A ground-state bootstrap for the XYZ chain

Each site n ∈ ℤ has a spin ½, with Pauli matrices Xₙ, Yₙ, Zₙ, and

H = Σₙ [XₙXₙ₊₁ + 0.25 YₙYₙ₊₁ − 1.5 ZₙZₙ₊₁].

Without a trial state, bound ⟨XₙXₙ₊₂⟩ and the energy per site, e, in every translation-invariant ground state.

Bounds are rounded outwards (lower ones down, upper ones up). Widths and percentages come from the printed bounds.

A ground state is stationary and no local operator A can lower its energy, so ⟨[H, A]⟩ = 0 and ⟨A†[H, A]⟩ ≥ 0. Here

[H, Xₙ] = 2i(−0.25Yₙ₋₁Zₙ − 1.5Zₙ₋₁Yₙ − 1.5YₙZₙ₊₁ − 0.25ZₙYₙ₊₁),
[H, Yₙ] = 2i(Xₙ₋₁Zₙ + 1.5Zₙ₋₁Xₙ + 1.5XₙZₙ₊₁ + ZₙXₙ₊₁),
[H, Zₙ] = 2i(−Xₙ₋₁Yₙ + 0.25Yₙ₋₁Xₙ + 0.25XₙYₙ₊₁ − YₙXₙ₊₁).

A semidefinite program over locally translation-invariant density matrices on three spins gives only ⟨XₙXₙ₊₂⟩ ≥ −1. Each line adds one equation, or the real part of one inequality, rescaled and with its strings translated to the origin. It was picked for its gain and brevity, from up to 12 violated ones tried at that step. Its value at the previous optimum and the program's new bound follow. Any last steps that gained almost nothing are left out.
- A = Y₁Y₂ + 2Z₁Z₂: ⟨10X₁X₂ + 2Y₁Y₂ − 3Z₁Z₂ − 8X₁X₃⟩ ≤ 0 (was 8.00), and now ⟨XₙXₙ₊₂⟩ ≥ −0.466.
- A = Y₁ − iX₁Z₂: ⟨8X₁X₂ + 5Y₁Y₂ − 12Z₁Z₂ + 6Z₁Z₃⟩ ≤ −6 (was −3.71), and now ⟨XₙXₙ₊₂⟩ ≥ −0.437.

Starting afresh from ⟨XₙXₙ₊₂⟩ ≤ 1:
- A = Y₁Y₂ − 2Z₁Z₂: ⟨10X₁X₂ + 2Y₁Y₂ − 3Z₁Z₂ + 8X₁X₃⟩ ≤ 0 (was 8.00), and still ⟨XₙXₙ₊₂⟩ ≤ 1.
- A = X₁ − 2X₂ + iY₁Z₂: ⟨7X₁X₂ + 6Y₁Y₂ + 34Z₁Z₂ + 2Y₁Y₃ − 6Z₁Z₃⟩ ≥ 4 (was −6.49), and now ⟨XₙXₙ₊₂⟩ ≤ 0.972.
- A = X₁X₂ − 2Y₁Y₂ + 2Z₁Z₂: ⟨32X₁X₂ + 5Y₁Y₂ − 30Z₁Z₂ + 32X₁X₃ − 4Y₁Y₃ − 24Z₁Z₃⟩ ≤ 0 (was 15.24), and now ⟨XₙXₙ₊₂⟩ ≤ 0.942.

Starting afresh from e ≤ 1.925:
- A = X₁ + iY₁Z₂: ⟨5X₁X₂ + 2Y₁Y₂ − 12Z₁Z₂ + 6Z₁Z₃⟩ ≤ −6 (was 17.39), and now e ≤ 0.011.
- A = 2Z₂ + iX₁Y₂ + iY₁X₂: ⟨23X₁X₂ + 2Y₁Y₂ − 6Z₁Z₂ + 8X₁X₃ − 2Y₁Y₃ − 12Z₁Z₃⟩ ≤ −6 (was 18.67), and now e ≤ −0.577.
- A = 2X₁X₂ − 2Y₁Y₂ − Z₁Z₂: ⟨20X₁X₂ + 5Y₁Y₂ − 48Z₁Z₂ − 16X₁X₃ + 4Y₁Y₃ − 48Z₁Z₃⟩ ≤ 0 (was 7.11), and now e ≤ −0.622.

The state may be averaged over complex conjugation and over the Pauli strings that commute with H, which settles many equations. With the remaining ones that fit the window (for single strings A within it), and the inequalities of all A on k adjacent spins, the bounds are as follows. Widths are those of e, relative to the estimate |e| ≈ 1.60159 from the trial state below.

spins | k | equations | ⟨XₙXₙ₊₂⟩ | e | width / |e| | time
3 | 2 | 0 | −0.341 to 0.934 | −1.695 to −0.749 | 59% | 0.06 s
4 | 3 | 6 | −0.035 to 0.625 | −1.695 to −1.072 | 39% | 0.2 s
5 | 4 | 18 | 0.055 to 0.523 | −1.628 to −1.228 | 25% | 3 s
6 | 4 | 96 | 0.079 to 0.439 | −1.628 to −1.346 | 18% | 5 s

A matrix-product state of bond dimension 32 has ⟨XₙXₙ₊₂⟩ = 0.1030 and proves e ≤ −1.60159. On six spins:

conditions | ⟨XₙXₙ₊₂⟩
equations only | −0.721 to 0.771
equations, k = 1 | −0.721 to 0.771
equations, k = 2 | −0.334 to 0.597
equations, k = 3 | 0.052 to 0.443
equations, k = 4 | 0.079 to 0.439
e ≤ −1.60159 only | 0.009 to 0.378
equations, k = 4, e ≤ −1.60159 | 0.086 to 0.212

On six spins positivity alone gives e ≥ −1.628, and commutators add nothing to these digits. Without a trial state, the best bounds are 0.079 ≤ ⟨XₙXₙ₊₂⟩ ≤ 0.439 and −1.628 ≤ e ≤ −1.346. They come from the first table's row for six spins. The programs' certificates are not printed.